Temple and Schur bounds for Mn₃Ni as a triangle with a dangling site

Sites 1, 2, 3 are Mn²⁺ (s = 5/2); site 4 is Ni²⁺ (s = 1). H = Σ J Sᵢ·Sⱼ over 4 bonds (model values, cm⁻¹):
J = 8 on 3–4
J = 7 on 1–3
J = 6 on 2–3
J = 1 on 1–2
Bound E(S), the lowest energy of total spin S, and find the ground state's spin.

Bounds are rounded outwards (lower ones down, upper ones up), and the squared elements w and the terms of Schur's sum are rounded up. Errors and differences come from the printed numbers.

With S(…) summing spins, H is H₀ = S₁·S₂ + 7 S(1,2,4)·S₃ plus V = −S₂·S₃ + S₃·S₄. If S(1,2) and S(1,2,4) have spins a and b, H₀ has Kambe's levels ε = 0.5 a(a+1) − 3.5 b(b+1) + 3.5 S(S+1) − 39.375. Piece by piece,
  −S₂·S₃ ≥ −(5/2)×(5/2) = −6.25
  S₃·S₄ ≥ −1×(5/2 + 1) = −3.5
So V ≥ −6.25 − 3.5 = −9.75.

By Weyl, a sector's nth level is at least its nth ε − 9.75; ρ is this bound for n = 2. Its first Kambe state has ⟨H⟩ = η ≥ E, where each bond of V adds J × projection factors × the dot product of the groups it joins. V's squared elements w to other states follow from 6j symbols, and only nonzero ones are listed. Temple gives E ≥ η − Σw/(ρ − η) if η < ρ. The Schur complement gives E ≥ L if L < ρ and Σ w/(ε − 9.75 − L) ≤ η − L.

S = 7/2, 15 multiplets: (a, b) = (5, 6) at ε = −116.25, (4, 5) at −79.25, (5, 5) at −74.25, (3, 4) at −48.25, …
  η = −116.25 − 1×(5/12)×(−35/2) + 1×(1/6)×(−35/2) = −111.875, and ρ = −89.
  To (4, 5) at −79.25: w < 2.155
  To (5, 5) at −74.25: w = (−1 − 2×1)²×2275/6336 < 3.232
  Temple: E ≥ −111.875 − 5.387/22.875 ≥ −112.111.
  Schur: L = −112.084 works, as 2.155/23.084 + 3.232/28.084 ≤ 0.0934 + 0.1151 = 0.2085 ≤ 0.209.

S = 5/2, 15 multiplets: (a, b) = (4, 5) at ε = −103.75, (5, 5) at −98.75, (3, 4) at −72.75, (4, 4) at −68.75, …
  η = −103.75 − 1×(2/5)×(−15) + 1×(1/5)×(−15) = −100.75, and ρ = −108.5.
  To (5, 5) at −98.75: w = 3/8 = 0.375
  To (3, 4) at −72.75: w < 3.396
  To (4, 4) at −68.75: w = (−1 − 2×1)²×11/36 = 2.75
  To (5, 4) at −63.75: w < 0.0007717
  Temple fails, as η ≥ ρ.
  Schur: L = −108.55 works, as 0.375/0.05 + 3.396/26.05 + 2.75/30.05 + 0.0007717/35.05 ≤ 7.5 + 0.1304 + 0.0916 + 0.0001 = 7.7221 ≤ 7.8.

Diagonalization certifies −112.014222 ≤ E(7/2) ≤ −112.014221. Errors from that upper end, relative to η − E ≈ −111.875 + 112.014221 = 0.139221, with Schur and Ritz keeping the lowest Kambe states exactly:
  Weyl: ≥ −126 (10046%)
  Temple: ≥ −112.111 (70%)
  1 state: ≥ −112.084 (50%), ≤ −111.875 (100%)
  2 states: ≥ −112.055 (29%), ≤ −111.936 (56%)
  3 states: ≥ −112.01440 (0.13%), ≤ −112.01336 (0.62%)
  5 states: ≥ −112.014260 (0.028%), ≤ −112.01405 (0.12%)

For other spins Weyl gives E(3/2) ≥ −100 from (3, 4), E(9/2) ≥ −94.5 from (5, 6), E(1/2) ≥ −85.5 from (2, 3), and no less for the rest. So S = 7/2 is lowest, by between −108.55 + 112.014221 = 3.464221 and −100.75 + 112.014222 = 11.264222 cm⁻¹.